# Aronszajn's intermediate Hamiltonians, which keep a few squares of a positive perturbation: one C–C π bond and one C–N π bond of 2-azabutadiene

2-azabutadiene (C₃H₅N, SMILES C=CN=C, with its heavy atoms numbered from the left). Bond lengths in Å: C1–C2 1.33; N–C4 1.25. We keep 4 electrons in 4 localized RHF/6-31G orbitals, and freeze the other 26. Filled in the mean field: 1 = π(N–C4), 2 = π(C1–C2). Empty: 3 = π*(N–C4), 4 = π*(C1–C2). The exchange integrals (pq|pq) listed below are rounded up, to keep the repulsion positive.

H = Σ h_pq E_pq + ½ Σ (pq|rs) (E_pq E_rs − δ_qr E_ps), where E_pq = a†_p↑ a_q↑ + a†_p↓ a_q↓. It is defined by these rounded integrals, in millihartree, with h_pq = h_qp and (pq|rs) = (qp|rs) = (rs|pq). Any others are zero.
h11 = −1421, h22 = −1299, h33 = −1065, h44 = −1014, h12 = −59, h13 = −113, h14 = −1, h23 = −10, h24 = 77, h34 = 19
(11|11) = 492, (11|22) = 234, (11|33) = 500, (11|44) = 254, (22|22) = 446, (22|33) = 230, (22|44) = 457, (33|33) = 534, (33|44) = 250, (44|44) = 492
(12|12) = 5, (13|13) = 156, (14|14) = 8, (23|23) = 8, (24|24) = 135, (34|34) = 7
(11|12) = 4, (11|13) = 45, (11|14) = 31, (11|23) = 28, (11|24) = −40, (11|34) = 18, (22|12) = 8, (22|13) = 34, (22|14) = −22, (22|23) = −27, (22|24) = 2, (22|34) = −1, (33|13) = 22, (33|14) = 33, (33|23) = 32, (33|24) = −38, (33|34) = 16, (44|12) = 11, (44|13) = 46, (44|14) = −23, (44|23) = −26, (44|24) = −14, (44|34) = 3
(12|13) = 18, (12|14) = −1, (12|23) = −1, (12|24) = −16, (12|34) = 4, (13|14) = 5, (13|23) = −5, (13|24) = −15, (13|34) = 21, (14|23) = 6, (14|34) = 3, (23|24) = −7, (23|34) = 1, (24|34) = −19

Proved bounds are rounded outwards, and the gaps between them come from the printed numbers. Means, estimates and other approximate numbers below are rounded one at a time, so a list of them can miss its exact total in the last digit, and one that shows as zero may just be small.

Let E be the lowest energy of 4 electrons in a singlet. The plan is to write H = B + V, where B's spectrum is known and V is positive, and then to keep just enough of V. We use the whole space to decide what to keep. But the proof needs V's action on only a few states, so it also works when there are infinitely many, provided that B has only finitely many levels, and no continuum, below E. Write n1 = E_11, T12 = E_12 + E_21 and so on.

## A trial state

H is small enough to diagonalize numerically, so we use the ground state and its energy to choose a short trial state, allowing up to nine configurations and 30 determinants in all. For an upper bound, mix these configurations, where |20↑↓⟩ means a†_1↑ a†_1↓ a†_3↑ a†_4↓ acting on the vacuum, and so on:
φ1 = |2200⟩
φ2 = |0220⟩
φ3 = |2002⟩
φ4 = |0022⟩
φ5 = |↑↑↓↓⟩ − |↑↓↑↓⟩ − |↓↑↓↑⟩ + |↓↓↑↑⟩
φ6 = |20↑↓⟩ − |20↓↑⟩
φ7 = |↑↓20⟩ − |↓↑20⟩
φ8 = |2↑↓0⟩ − |2↓↑0⟩
φ9 = |↑02↓⟩ − |↓02↑⟩
The determinant |2200⟩ has the energy −2·1421 − 2·1299 + 492 + 446 + 4·234 − 2·5 = −3576. By the Slater–Condon rules, the lower triangle of ⟨φi|H + 3576|φj⟩ is
φ1: 0
φ2: 156, 732
φ3: 135, 0, 690
φ4: 0, 135, 156, 1430
φ5: 54, 22, 22, 54, 2266
φ6: −14, 0, 106, −10, 98, 1496
φ7: 10, −92, 0, 0, −142, 46, 1590
φ8: 2, −36, −38, 0, 154, −78, 20, 814
φ9: 0, −32, −42, 42, 98, 12, −82, 54, 2288
Take ψ = 100 φ1 − 21 φ2 − 19 φ3 + 4 φ4 − 2 φ5 + 2 φ6 − 2 φ7 − φ8 − φ9. Then ⟨ψ|H + 3576|ψ⟩ = −647576 and ⟨ψ|ψ⟩ = 10854, so E ≤ −3576 − 647576/10854 ≤ −3635.6.

## Choosing the solvable part

Taking V to be the whole repulsion would leave a lowest energy of about −5545, which is far too low. So put only the repulsion of the density's fluctuation into V. That is ½ Σ (pq|rs) δE_pq δE_rs, with each δE measured from its mean in φ1, and an exact Cholesky factorization shows that it is a sum of squares. What it leaves of H is
−2812 − 299.5 n1 − 236 n2 + 42.5 n3 + 87 n4 − 38.5 T12 + 10.5 T13 + 10.5 T14 − 10 T23 + 7 T24 + 44.5 T34
Squaring a_p ± a_q and its adjoint bounds each ±T_pq by n_p + n_q, by 4 − n_p − n_q, and so by 2. Use the first if φ1 has fewer than two electrons in p and q, the second if it has more, and otherwise 2. Putting those squares into V too leaves
B = −3042 − 261 n1 − 197.5 n2 − 2 n3 + 42.5 n4

From here on, measure energies from −3576, so that the upper bound from ψ is −59.6. With the occupations written in a row, the lowest of B's 20 singlet levels are
−383 for 2200, −187.5 for 2110, −143 for 2101, −124 for 1210, −79.5 for 1201, 8 for 2020, 52.5 for 2011, 71.5 for 1120
Each square that we keep will have rank one, so adding it to B can lift only one level past a given energy. So a tight bound needs a square for each level of B below E. If no level lies between E and the energy of ψ, that is five squares.

## Keeping one square

Since V = H − B is positive, the Cauchy–Schwarz inequality gives V ≥ V|ψ⟩⟨ψ|V/⟨ψ|V|ψ⟩. More generally, for several states u,
V ≥ Σ V|u_j⟩ (S⁻¹)_jk ⟨u_k|V, with S_jk = ⟨u_j|V|u_k⟩,
because the difference is (1 − R)† V (1 − R), for R = Σ |u_j⟩ (S⁻¹)_jk ⟨u_k|V. Call B plus the right-hand side H′. It acts on each u just as H does, so it is best to start with a good trial state.
For the normalized ψ, V has a mean of about 283, and Vψ has a length of about 315, with 97% of its weight on 2200, leaving out any smaller parts.

The lowest levels of H′ are now about −187.5, −143.1 and −124.6. In its lowest state, the part of V that has been left out has a mean of about 594.5.

## The second square

Let w be the lowest state of H′, normalized, and V′ the part of V that is left out. Adding a state χ to the u raises the energy of w by ⟨χ|V′|w⟩²/⟨χ|V′|χ⟩, but the lowest level can't rise past the present second one. For each new square, we evaluate that formula for every configuration of up to six determinants that the u don't already span. The leading candidates are those in the top three, either by that formula or by their weight in w. Here are the leading candidates out of 20 configurations, with computed values.

|2200⟩: weight 0.000 in w, raises its energy by 0.1, new lowest level −187.5
|2↑↓0⟩ − |2↓↑0⟩: weight 1.000 in w, raises its energy by 594.5, new lowest level −143.4
|2020⟩: weight 0.000 in w, raises its energy by 5.5, new lowest level −186.8
|↑2↓0⟩ − |↓2↑0⟩: weight 0.000 in w, raises its energy by 2.1, new lowest level −187.3
|↑↓↑↓⟩ − |↑↓↓↑⟩ − |↓↑↑↓⟩ + |↓↑↓↑⟩: weight 0.000 in w, raises its energy by 9.9, new lowest level −184.4

Take χ1 = |2↑↓0⟩ − |2↓↑0⟩. For the normalized χ1, V has a mean of about 595, and Vχ1 has a length of about 610, with 95% of its weight on 2110 and 1.9% on 2020, leaving out any smaller parts.

The lowest levels of H′ are now about −143.4, −124.9 and −81.0. In its lowest state, the part of V that has been left out has a mean of about 601.1.

## The third square

|2200⟩: weight 0.002 in w, raises its energy by 0.7, new lowest level −143.2
|2↑0↓⟩ − |2↓0↑⟩: weight 0.991 in w, raises its energy by 600.7, new lowest level −125.1
|↑2↓0⟩ − |↓2↑0⟩: weight 0.001 in w, raises its energy by 0.7, new lowest level −143.4
|↑20↓⟩ − |↓20↑⟩: weight 0.000 in w, raises its energy by 2.1, new lowest level −143.2
|0↑2↓⟩ − |0↓2↑⟩: weight 0.000 in w, raises its energy by 28.9, new lowest level −133.4

Take χ2 = |2↑0↓⟩ − |2↓0↑⟩. For the normalized χ2, V has a mean of about 611, and Vχ2 has a length of about 637, with 92% of its weight on 2101 and 6.0% on 0121, leaving out any smaller parts.

The lowest levels of H′ are now about −125.1, −81.3 and −59.1. In its lowest state, the part of V that has been left out has a mean of about 613.5.

## The fourth square

|2200⟩: weight 0.013 in w, raises its energy by 1.9, new lowest level −124.5
|↑2↓0⟩ − |↓2↑0⟩: weight 0.977 in w, raises its energy by 613.1, new lowest level −82.0
|↑20↓⟩ − |↓20↑⟩: weight 0.000 in w, raises its energy by 2.8, new lowest level −124.9
|↑0↓2⟩ − |↓0↑2⟩: weight 0.000 in w, raises its energy by 20.1, new lowest level −117.9

Take χ3 = |↑2↓0⟩ − |↓2↑0⟩. For the normalized χ3, V has a mean of about 633, and Vχ3 has a length of about 654, with 94% of its weight on 1210 and 4.3% on 1012, leaving out any smaller parts.

The lowest levels of H′ are now about −82.0, −59.6 and 2.5. In its lowest state, the part of V that has been left out has a mean of about 511.1.

## The fifth square

|2200⟩: weight 0.085 in w, raises its energy by 3.1, new lowest level −81.2
|↑20↓⟩ − |↓20↑⟩: weight 0.897 in w, raises its energy by 510.1, new lowest level −61.7
|↑↓↑↓⟩ − |↑↓↓↑⟩ − |↓↑↑↓⟩ + |↓↑↓↑⟩: weight 0.000 in w, raises its energy by 7.9, new lowest level −80.2
|0220⟩: weight 0.002 in w, raises its energy by 2.5, new lowest level −81.4
|0202⟩: weight 0.000 in w, raises its energy by 4.7, new lowest level −81.1

Take χ4 = |↑20↓⟩ − |↓20↑⟩. For the normalized χ4, V has a mean of about 573, and Vχ4 has a length of about 587, with 95% of its weight on 1201 and 1.6% on 0202, leaving out any smaller parts.

The lowest levels of H′ are now about −61.7, 2.5 and 50.7. In its lowest state, the part of V that has been left out has a mean of about 16.8.
The lowest level is now within about 12% of the upper bound, which is our rule for stopping.

## Proving the bound

Completing squares in two different orders shows that the number of levels of H′ below L is the number of levels of B below L, less the number of negative eigenvalues of the Weinstein–Aronszajn matrix
W_jk = S_jk + ⟨u_j|V (B − L)⁻¹ V|u_k⟩.
Take L = −61.7, which has five levels of B below it. With the states as written, and not normalized, the lower triangle of W is about
ψ: −32622.3
χ1: −111.483, −4213.19
χ2: −1927.34, −913.417, −8028.18
χ3: −8380.43, −1028.55, 855.320, −11776.6
χ4: 25467.4, −733.748, −2746.82, −3872.12, −35671.7
Gaussian elimination in exact arithmetic, on the unrounded matrix, gives pivots of about −32622, −4213, −7719, −9069 and −24, of which five are negative. So H′ has no level below L, and E ≥ −3576 − 61.7 = −3637.7.

## Result

So −3637.7 ≤ E ≤ −3635.6 is proved for this Hamiltonian. The window is 2.1 millihartree wide, against the 59.6 by which the upper bound lies below the mean-field determinant. Diagonalizing in floating point gives E ≈ −3636.2, which isn't part of the proof.